Testing a 2-RDM bound against second-order perturbation theory: 6 electrons in 7 orbitals of the cation [CH2+]CC#CC with its C1–C2 bond stretched to 3.40 Å

The cation C₅H₇⁺ (SMILES [CH2+]CC#CC, with its heavy atoms numbered from the left), with its C1–C2 bond stretched from 1.41 to 3.40 Å. Its heavy atoms lie in the xy plane. Bond lengths in Å: C2–C3 1.43; C1–H6 1.08; C2–H9 1.11. We keep 6 electrons in 7 localized RHF/6-31G orbitals, and freeze the other 30. Filled in the mean field: 1 = sp(C1), 2 = σ(C1–H6), 3 = σ(C2–H9). Empty: 4 = pz(C1), 5 = σ*(C1–H6), 6 = σ*(C2–H9), 7 = π*(C2–C3).

H = Σ h_pq E_pq + ½ Σ (pq|rs)(E_pq E_rs − δ_qr E_ps), where E_pq = a_p†a_q + b_p†b_q, and a and b annihilate up and down electrons. Our bounds are for this finite model, defined by these rounded integrals, with h_pq = h_qp, (pq|rs) = (qp|rs) = (rs|pq) and all others zero. Repulsion integrals under 5 were replaced by their mean field. All energies are in millihartree.
h11 = −2332, h22 = −2644, h33 = −2220, h44 = −2246, h55 = −1729, h66 = −1359, h77 = −1663, h12 = −148, h13 = 2, h15 = −46, h16 = 3, h17 = −106, h25 = −205, h36 = −66, h37 = 22, h46 = 2, h57 = −14, h67 = 95
(11|11) = 600, (11|22) = 422, (11|33) = 178, (11|44) = 514, (11|55) = 424, (11|66) = 170, (11|77) = 216, (22|22) = 699, (22|33) = 130, (22|44) = 500, (22|55) = 640, (22|66) = 126, (22|77) = 156, (33|33) = 685, (33|44) = 145, (33|55) = 130, (33|66) = 629, (33|77) = 444, (44|44) = 609, (44|55) = 482, (44|66) = 140, (44|77) = 174, (55|55) = 638, (55|66) = 126, (55|77) = 156, (66|66) = 636, (66|77) = 417, (77|77) = 525
(12|12) = 23, (14|14) = 59, (15|15) = 28, (17|17) = 26, (24|24) = 44, (25|25) = 158, (36|36) = 159, (37|37) = 33, (45|45) = 28, (67|67) = 22
(11|12) = 28, (11|15) = −5, (11|16) = −8, (11|17) = 79, (11|25) = 101, (11|36) = 17, (11|37) = −12, (11|67) = −5, (22|12) = 14, (22|15) = 39, (22|16) = −6, (22|17) = 58, (22|27) = −16, (22|36) = 9, (22|37) = −7, (33|13) = −6, (33|15) = −5, (33|16) = 11, (33|17) = −46, (33|25) = 11, (33|27) = 11, (33|36) = 14, (33|37) = 14, (44|12) = 21, (44|16) = −7, (44|17) = 73, (44|25) = 117, (44|27) = −9, (44|36) = 10, (44|37) = −8, (44|57) = −6, (55|12) = 7, (55|15) = 31, (55|16) = −6, (55|17) = 59, (55|25) = −22, (55|27) = −15, (55|36) = 9, (55|37) = −7, (66|13) = −7, (66|15) = −5, (66|16) = 11, (66|17) = −42, (66|25) = 10, (66|27) = 10, (66|36) = −33, (66|37) = 14, (77|17) = −51, (77|25) = 16, (77|27) = 12, (77|36) = 105, (77|37) = −11, (77|67) = 5
(12|15) = 18, (12|17) = 5, (12|25) = 16, (12|27) = 5, (13|36) = 6, (13|37) = −6, (14|24) = 27, (14|45) = 18, (14|47) = 11, (15|25) = −11, (15|57) = 6, (17|25) = 19, (17|36) = −13, (24|45) = 31, (25|57) = −7, (36|37) = −12, (37|67) = 23

To see why a bound on the energy E of the lowest singlet is loose, we weaken the correlation. Let F = Σ ε_p n_p, where ε is the diagonal of the Fock matrix, and replace H by F + λ(H − F). Does the bound get the energy right to second order in λ, and which conditions make it do so? The variational 2-RDM (two-electron reduced density matrix) lower bound, or bootstrap, is a semidefinite program. Its unknowns are the one- and two-body moments (expectation values), and it minimizes ⟨H⟩ under conditions that the true state meets. The moments that it finds, the minimizer, need not be those of any state. They can be taken real, and averaged over spin rotations. We start with the sum rules ⟨N⟩ = 6, ⟨E_pq N⟩ = 6⟨E_pq⟩ and ⟨S²⟩ = 0, and with ⟨O†O⟩ ≥ 0 for every O that removes two electrons (the P condition), adds two (Q) or moves one (G). At each step we try further conditions, shortlist them by their results, and from that list keep the cheapest that gains at least nine tenths as much as the best, as λ → 0 when we aim at weak coupling and otherwise at λ = 1. But if we aim at weak coupling and some get the second order right, we keep the cheapest of those.

For orbital 1, say, α1 = a1†a1, β1 = b1†b1, α1′ = 1 − α1, n1 = E11, m1 = 2 − n1, S1 is its spin, and z1, s1 and d1 project on zero, single and double occupation. A configuration lists the number of electrons in each orbital. The upper bound comes from a trial state, here the lowest singlet eigenvector, at −9579.766. Its main configurations, with their weights rounded down, are 2220000 95.0%, 0222000 2.7%, 2200020 0.91%, 2020200 0.74%, 2022000 0.10%, 2200002 0.07%. Numbers are computed in floating point unless they are called proved. Proved bounds are rounded outwards. Unproved energies and gains can be off by 1 in their last digit, as we round them so that they add up. Working uses the printed numbers, an expectation value given without working uses the unrounded moments, and a 0 may be a small number rounded.

The ε_p = h_pp + Σ_i [2(pp|ii) − (pi|pi)], summed over filled i, are −555, −864, −919, −31, 473, 332 and −90. The mean-field determinant has ⟨H⟩ = −9534.
Second-order perturbation theory lowers the energy by λ² times the sum over excitations of a squared matrix element divided by the rise in F. That is 159²/2502 ≈ 10.10 for 33→66, 158²/2674 ≈ 9.34 for 22→55, 59²/1048 ≈ 3.32 for 11→44, 44²/1666 ≈ 1.16 for 22→44, 2·27²/1357 ≈ 1.07 for 12→44, 4·19²/1802 ≈ 0.80 for 12→57, 26²/930 ≈ 0.73 for 11→77, 33²/1658 ≈ 0.66 for 33→77 and 1.05 for the rest, which add up to 28.23.

At λ = 1, ½ and ¼, the lowest singlet's energy less the determinant's, divided by λ², is −45.766, −34.317 and −30.907. The gaps that P, Q and G leave, divided by λ², are 5.366, 1.963 and 1.360. Their limit as λ → 0 comes from another semidefinite program, for the first- and second-order changes in the moments, and is 1.006. It isn't zero, so P, Q and G get even the second-order energy wrong.

Step 1. We aim at weak coupling, and look at λ = ¼, with the lowest eigenvector there as the trial state. We show a few of the moments, rounded, in units of 10⁻⁵. We mostly pick ones that differ a lot from the trial state's, or that a test below depends on.
moment | meaning | trial state | minimizer
m1m3 | holes in sp(C1) times holes in σ(C2–H9) | 2 | 43
m2n5 | holes in σ(C1–H6) times electrons in σ*(C1–H6) | 108 | 125
m3n5 | holes in σ(C2–H9) times electrons in σ*(C1–H6) | 0 | 41
m3n6 | holes in σ(C2–H9) times electrons in σ*(C2–H9) | 124 | 127
m3n7 | holes in σ(C2–H9) times electrons in π*(C2–C3) | 15 | 35
E52² | a pair from σ(C1–H6) to σ*(C1–H6) | −3222 | −3316
E54² | a pair from pz(C1) to σ*(C1–H6) | 31 | 40
Against the trial state, the minimizer changes the terms of H that move no electrons by +0.090. Among the others, it saves most on moving a pair from σ(C1–H6) to σ*(C1–H6) (−0.037), then a pair from sp(C1) to σ*(C1–H6) (−0.030), then a pair from σ(C2–H9) to π*(C2–C3) (−0.023).
With K = n4 + n5 + n6 + n7 electrons excited, ⟨K(K − 1)⟩/⟨K⟩ would be 1 for double excitations alone. It is 1.00 in the trial state and 1.99 in the minimizer, whose excitations come in larger bunches.

To leading order, a double excitation's probability is the square of its amplitude, the moment that moves two electrons from given filled to given empty spin orbitals. So the sum of those squares, divided by half the number of excited electrons, should be at most 1 to that order. It is 0.999 in the trial state and 1.038 in the minimizer, which gets more amplitude than it pays for in excited electrons.

To find the numbered tests, we scan thousands of simple inequalities at the minimizer, and pick a few that it breaks, favouring short ones with a large estimated gain.

Erdahl's T1 condition is ⟨O†O + OO†⟩ ≥ 0 for any sum O of products of three annihilators. The three-body terms cancel.
(1) This tests the amplitude for moving a pair from pz(C1) to σ*(C1–H6) with the T1 operators u = a2a5b5, v = a2a4b4 and w = a1a5b5, writing (u,v) for ⟨u†v + vu†⟩.
(u,u) = ⟨α2α5β5 + α2′α5′β5′⟩ = ⟨½ m2 + d5 − ½ m2n5⟩ = ½(69) + 31 − ½(125) = 3
(v,v) = ⟨α2α4β4 + α2′α4′β4′⟩ = ⟨½ m2 + d4 − ½ m2n4⟩ = ½(69) + 41 − ½(60) = 45.5
(w,w) = ⟨α1α5β5 + α1′α5′β5′⟩ = ⟨½ m1 + d5 − ½ m1n5⟩ = ½(92) + 31 − ½(41) = 56.5
(u,v) = ⟨a5†b5†b4a4⟩ = ⟨½ E54²⟩ = ½(40) = 20
(u,w) = ⟨−a2†a1 + a2†a1α5 + a2†a1β5⟩ = ⟨−½ E21 + ½ E21n5⟩ = −½(−9) + ½(8) = 8.5
(v,w) = 0
For O = 6u − 2v − w, (O,O) = 36(3) + 4(45.5) + 56.5 − 24(20) − 12(8.5) + 4(0) = −235.5, which is impossible. The trial state gives 69.

(2) An odd number of electrons in σ(C2–H9), σ*(C2–H9) and π*(C2–C3) leaves a net spin. With Y = m3 − n6 − n7 + 1 and T = S3 + S6 − S7, Y + 2Tz is odd, so its square is at least 1, and averaging over rotations gives 3Y² + 4T² ≥ 3.
⟨Y²⟩ = ⟨1 + 3 m3 − n6 − n7 + 2 z3 + 2 d6 + 2 d7 − 2 m3n6 − 2 m3n7 + 2 n6n7⟩ = 100000 + 3(72) − 64 − 24 + 2(36) + 2(30) + 2(11) − 2(127) − 2(35) + 2(11) = 99980
⟨T²⟩ = ⟨¾ s3 + ¾ s6 + ¾ s7 + 2 S3·S6 − 2 S3·S7 − 2 S6·S7⟩ = ¾(1) + ¾(4) + ¾(2) + 2(−1) − 2(−1) − 2(1) = 3.25
⟨3Y² + 4T² − 3⟩ = 3(99980) + 4(3.25) − 300000 = −47, which is impossible. The trial state gives 9.

T2 is like T1, but for products of a creator followed by two annihilators. T2′ extends T2 by letting each of its two squares add its own single annihilators, on any of the same orbitals, to O. Braces limit O to some orbitals. Three sets in braces give the orbitals for each of O's three factors. Doublet or quartet limits O to that spin. We can ask that a few orbitals have a positive reduced density matrix, with only the electron numbers and spins that the other orbitals can complete. Its higher moments are new unknowns, shared with any other condition on those orbitals.
A condition's cost is its number of Lagrange multipliers: one for an equation or inequality, and r(r + 1)/2 for each spin block with r rows, which makes 3724 for P, Q and G.
Several candidates are chosen in advance, with each factor on all the filled or all the empty orbitals. They include two blocks of T2′ that we already expect, together, to get the second order right. To search for good orbitals for another condition, we estimate the gains of many choices at the λ that we look at, solve with up to three of the most promising, and list the best at that λ. Other candidates may just take the orbitals of a numbered test. In all we solve with 15 conditions, and list 13.
condition | cost | gap/λ² at 1 | at ½ | at ¼ | as λ → 0
density matrix of {3,6,7} | 105 | 4.522 | 1.695 | 1.214 | 0.953
T1 on {1,2,4,5} | 220 | 3.369 | 1.168 | 0.800 | 0.628
quartet T1 | 630 | 4.569 | 1.584 | 1.186 | 0.952
T2 on {4,5,6,7}†{1,2,3}{1,2,3} | 744 | 5.366 | 1.963 | 1.360 | 1.006
T1 on {1,5,7}{1,2,4,5}{2,4,5,7} | 796 | 2.670 | 0.612 | 0.385 | 0.428
density matrix of {1,2,4,5} | 902 | 1.551 | 0.411 | 0.315 | 0.280
T2′ on {4,5,6,7}†{1,2,3}{1,2,3} | 1353 | 5.283 | 1.624 | 0.911 | 0.451
T2 on {1,2,4,7}†{1,5}{1,2,4,5} | 1386 | 3.450 | 1.159 | 0.815 | 0.611
T2′ on {1,2,4,5}†{2,5}{1,2,4} | 1588 | 3.200 | 1.023 | 0.655 | 0.414
T2′ on {1,2,3}†{4,5,6,7}{4,5,6,7} | 2124 | 4.431 | 1.042 | 0.519 | 0.185
T2 on {1,2,3}†{1,2,3}{4,5,6,7} | 3294 | 4.151 | 1.129 | 0.724 | 0.510
T2′ on {1,2,3}†{4,5,6,7}{4,5,6,7} plus T2′ on {4,5,6,7}†{1,2,3}{1,2,3} | 3477 | 4.362 | 0.882 | 0.365 | 0.000
T2 on {4,5,6,7}†{1,2,3}{4,5,6,7} | 5832 | 4.724 | 1.282 | 0.726 | 0.518
The cheapest that gets the second order right, to these digits, is T2′ on {1,2,3}†{4,5,6,7}{4,5,6,7} plus T2′ on {4,5,6,7}†{1,2,3}{1,2,3}. We keep T2′ on {1,2,3}†{4,5,6,7}{4,5,6,7} plus T2′ on {4,5,6,7}†{1,2,3}{1,2,3}.

Step 2. We aim at full strength, and look at λ = 1. The unit is now 10⁻⁴.
moment | meaning | trial state | minimizer
m1 | holes in sp(C1) | 586 | 900
n7 | electrons in π*(C2–C3) | 46 | 255
m3n7 | holes in σ(C2–H9) times electrons in π*(C2–C3) | 51 | 243
S3·S7 | spin correlation of σ(C2–H9) and π*(C2–C3) | 0 | 22
E21 | an electron from sp(C1) to σ(C1–H6) | −3 | 76
Against the trial state, the minimizer changes the terms of H that move no electrons by +10.52. Among the others, it saves most on moving an electron from sp(C1) to σ(C1–H6) (−2.08), then an electron from sp(C1) to π*(C2–C3) (−1.96), then a pair from sp(C1) to π*(C2–C3) (−1.67).
⟨K(K − 1)⟩/⟨K⟩ is 1.85, against 1.06 in the trial state.

(3) An odd number of electrons in σ(C2–H9), σ*(C2–H9) and π*(C2–C3) leaves a net spin. With Y = m3 − n6 − n7 + 1 and T = S3 − S6 − S7, Y + 2Tz is odd, so 3Y² + 4T² ≥ 3.
⟨Y²⟩ = ⟨1 + 3 m3 − n6 − n7 + 2 z3 + 2 d6 + 2 d7 − 2 m3n6 − 2 m3n7 + 2 n6n7⟩ = 10000 + 3(273) − 226 − 255 + 2(130) + 2(98) + 2(62) − 2(418) − 2(243) + 2(56) = 9708
⟨T²⟩ = ⟨¾ s3 + ¾ s6 + ¾ s7 − 2 S3·S6 − 2 S3·S7 + 2 S6·S7⟩ = ¾(13) + ¾(29) + ¾(130) − 2(−3) − 2(22) + 2(−23) = 45
⟨3Y² + 4T² − 3⟩ = 3(9708) + 4(45) − 30000 = −696, which is impossible. The trial state gives 54.

(4) X = n6 + n7 − m3, the electrons in σ(C2–H9), σ*(C2–H9) and π*(C2–C3) less 2, takes integer values, so X² ≥ X.
⟨X⟩ = ⟨n6 + n7 − m3⟩ = 226 + 255 − 273 = 208
⟨X²⟩ = ⟨m3 + n6 + n7 + 2 z3 + 2 d6 + 2 d7 − 2 m3n6 − 2 m3n7 + 2 n6n7⟩ = 273 + 226 + 255 + 2(130) + 2(98) + 2(62) − 2(418) − 2(243) + 2(56) = 124
⟨½X(X − 1)⟩ = ½(124) − ½(208) = −42, which is impossible. The trial state gives 5.6.

We solve with 9 conditions, and list 6.
condition | cost | gap/λ² at 1 | at ½ | at ¼ | as λ → 0
(3) alone | 1 | 3.967 | 0.862 | 0.357 | 0.000
(4) alone | 1 | 3.925 | 0.833 | 0.340 | 0.000
T1 on {1,2,4,5,6,7} | 2695 | 1.906 | 0.260 | 0.096 | 0.000
doublet T2 on {1,2,4,5,7}†{2,5}{1,2,4,7} | 2850 | 2.985 | 0.629 | 0.268 | 0.000
T1 on {4,5,7}{1,2,3,4}{1,4,5,6,7} | 2934 | 2.008 | 0.381 | 0.151 | 0.000
T2 on {1,2,3}†{1,2,3}{4,5,6,7} | 3294 | 3.555 | 0.693 | 0.296 | 0.000
We keep T1 on {1,2,4,5,6,7}.

Step 3. We aim at full strength, and look at λ = 1.
moment | meaning | trial state | minimizer
n7 | electrons in π*(C2–C3) | 46 | 184
m1n7 | holes in sp(C1) times electrons in π*(C2–C3) | 36 | 266
m3n7 | holes in σ(C2–H9) times electrons in π*(C2–C3) | 51 | 185
S3·S7 | spin correlation of σ(C2–H9) and π*(C2–C3) | 0 | 13
E71 | an electron from sp(C1) to π*(C2–C3) | −124 | −373
Against the trial state, the minimizer changes the terms of H that move no electrons by +5.82. Among the others, it saves most on moving an electron from sp(C1) to π*(C2–C3) (−1.26), then an electron from sp(C1) to σ(C1–H6) (−1.15), then a pair from σ(C2–H9) to π*(C2–C3) (−0.97).
⟨K(K − 1)⟩/⟨K⟩ is 1.76, against 1.06 in the trial state.

(5) An odd number of electrons in σ(C2–H9), σ*(C2–H9) and π*(C2–C3) leaves a net spin. With Y = m3 − n6 − n7 + 1 and T = S3 + S6 + S7, Y + 2Tz is odd, so 3Y² + 4T² ≥ 3.
⟨Y²⟩ = ⟨1 + 3 m3 − n6 − n7 + 2 z3 + 2 d6 + 2 d7 − 2 m3n6 − 2 m3n7 + 2 n6n7⟩ = 10000 + 3(251) − 218 − 184 + 2(121) + 2(98) + 2(40) − 2(412) − 2(185) + 2(55) = 9785
⟨T²⟩ = ⟨¾ s3 + ¾ s6 + ¾ s7 + 2 S3·S6 + 2 S3·S7 + 2 S6·S7⟩ = ¾(8) + ¾(23) + ¾(103) + 2(−3) + 2(13) + 2(−11) = 98.5
⟨3Y² + 4T² − 3⟩ = 3(9785) + 4(98.5) − 30000 = −251, which is impossible. The trial state gives 0.9.

(6) W = S3·S6 − 2 S3·S7 vanishes unless σ(C2–H9) has an unpaired electron. If only orbital 6 has one too, W ≥ −¾, and if only 7 has, W ≥ −½. If both have, W is −¼ in the quartet and ¼ ± ½√7 in the doublets. So, rounding down, W ≥ −(9/8) s3.
⟨(9/8) s3 + S3·S6 − 2 S3·S7⟩ = (9/8)(8) + (−3) − 2(13) = −20, which is impossible. The trial state gives 1.9.

We solve with 11 conditions, and list 6.
condition | cost | gap/λ² at 1 | at ½ | at ¼ | as λ → 0
(5) alone | 1 | 1.766 | 0.195 | 0.079 | 0.000
density matrix of {3,6,7} | 105 | 1.085 | 0.159 | 0.063 | 0.000
T1 on {1,2,3}{1,2,3}{4,5,6,7} | 744 | 1.899 | 0.256 | 0.095 | 0.000
density matrix of {1,3,6,7} | 902 | 0.373 | 0.067 | 0.022 | 0.000
T1 on {1,3,4,5,6,7} | 2695 | 0.668 | 0.103 | 0.044 | 0.000
quartet T2 on {1,2,4,5,6,7} | 4095 | 1.522 | 0.186 | 0.062 | 0.000
We keep the density matrix of {1,3,6,7}.

Step 4. We aim at full strength, and look at λ = 1. The unit is now 10⁻⁵.
moment | meaning | trial state | minimizer
m2m3 | holes in σ(C1–H6) times holes in σ(C2–H9) | 44 | 982
m2n6 | holes in σ(C1–H6) times electrons in σ*(C2–H9) | 40 | 831
E52² | a pair from σ(C1–H6) to σ*(C1–H6) | −17621 | −17741
E72m3 | an electron from σ(C1–H6) to π*(C2–C3), times holes in σ(C2–H9) | 1 | 145
E41E42 | electrons from sp(C1) to pz(C1) and from σ(C1–H6) to pz(C1) | −1686 | −2051
Against the trial state, the minimizer changes the terms of H that move no electrons by +1.12. Among the others, it saves most on moving two electrons from sp(C1) and σ(C1–H6) to pz(C1) (−0.20), then a pair from σ(C1–H6) to σ*(C1–H6) (−0.19), then two electrons from sp(C1) and σ(C1–H6) to σ*(C1–H6) and π*(C2–C3) (−0.16).
⟨K(K − 1)⟩/⟨K⟩ is 1.33, against 1.06 in the trial state.

(7) This tests the amplitude for moving an electron from σ(C1–H6) to π*(C2–C3) with the T1 operators u = a3a6a7 and v = a2a3a6.
(u,u) = ⟨α3α6α7 + α3′α6′α7′⟩ = ⟨½ m3 − ¼ m3n6 − ¼ m3n7 + ¼ n6n7 + ⅓ S3·S6 + ⅓ S3·S7 + ⅓ S6·S7⟩ = ½(2283) − ¼(4000) − ¼(564) + ¼(132) + ⅓(−45) + ⅓(−1) + ⅓(−53) = 0.5
(v,v) = ⟨α2α3α6 + α2′α3′α6′⟩ = ⟨½ n6 + ¼ m2m3 − ¼ m2n6 − ¼ m3n6 + ⅓ S2·S3 + ⅓ S2·S6 + ⅓ S3·S6⟩ = ½(2036) + ¼(982) − ¼(831) − ¼(4000) + ⅓(−18) + ⅓(15) + ⅓(−45) ≈ 40
(u,v) = ⟨−a7†a2α3′ + a7†a2α6⟩ = ⟨−⅙ E72m3 + ⅙ E72n6 − ⅙ E73E32 − ⅙ E62E76⟩ = −⅙(145) + ⅙(59) − ⅙(96) − ⅙(−50) = −22
For O = 3u + v, (O,O) = 9(0.5) + 40 + 6(−22) = −87.5, which is impossible. The trial state gives 4.7.

We solve with 7 conditions, and list 5.
condition | cost | gap/λ² at 1 | at ½ | at ¼ | as λ → 0
T1 on {1,2,3}{1,2,3}{4,5,6,7} | 744 | 0.372 | 0.066 | 0.022 | 0.000
density matrix of {2,3,6,7} | 902 | 0.349 | 0.057 | 0.019 | 0.000
T2 on {1,2,5,7} | 2380 | 0.222 | 0.039 | 0.010 | 0.000
T2 on {4,5,6,7}†{1,2,3}{4,5,6,7} | 5832 | 0.368 | 0.061 | 0.015 | 0.000
all of T1 | 6958 | 0.340 | 0.057 | 0.019 | 0.000
We keep T2 on {1,2,5,7}.

At λ = 1 the gap is now 0.222, and the error in the second-order energy has gone from 1.006 to 0.000. Leaving out each addition in turn would lose 0.083, 0.387, 1.408 and 0.151 at λ = 1. For comparison, P, Q and G would leave 0.731 with all of T1 at a cost of 6958, or 0.055 with all of T2′ at a cost of 74781.

For the conditions that we kept, the Lagrange multipliers write H as a constant plus terms with nonnegative expectation values (a sum-of-squares certificate, too long to print). Rounding them and the trial state, checking in exact arithmetic and rounding the result outwards proves −9579.989 ≤ E ≤ −9579.765.
Evaluating the certificate in the trial state shows where the remaining gap is, rounded so as to add up: 0.017 in P, 0.021 in Q, 0.070 in G, 0.022 in T2′ on {1,2,3}†{4,5,6,7}{4,5,6,7} plus T2′ on {4,5,6,7}†{1,2,3}{1,2,3}, 0.040 in T1 on {1,2,4,5,6,7}, 0.018 in the density matrix of {1,3,6,7} and 0.034 in T2 on {1,2,5,7}.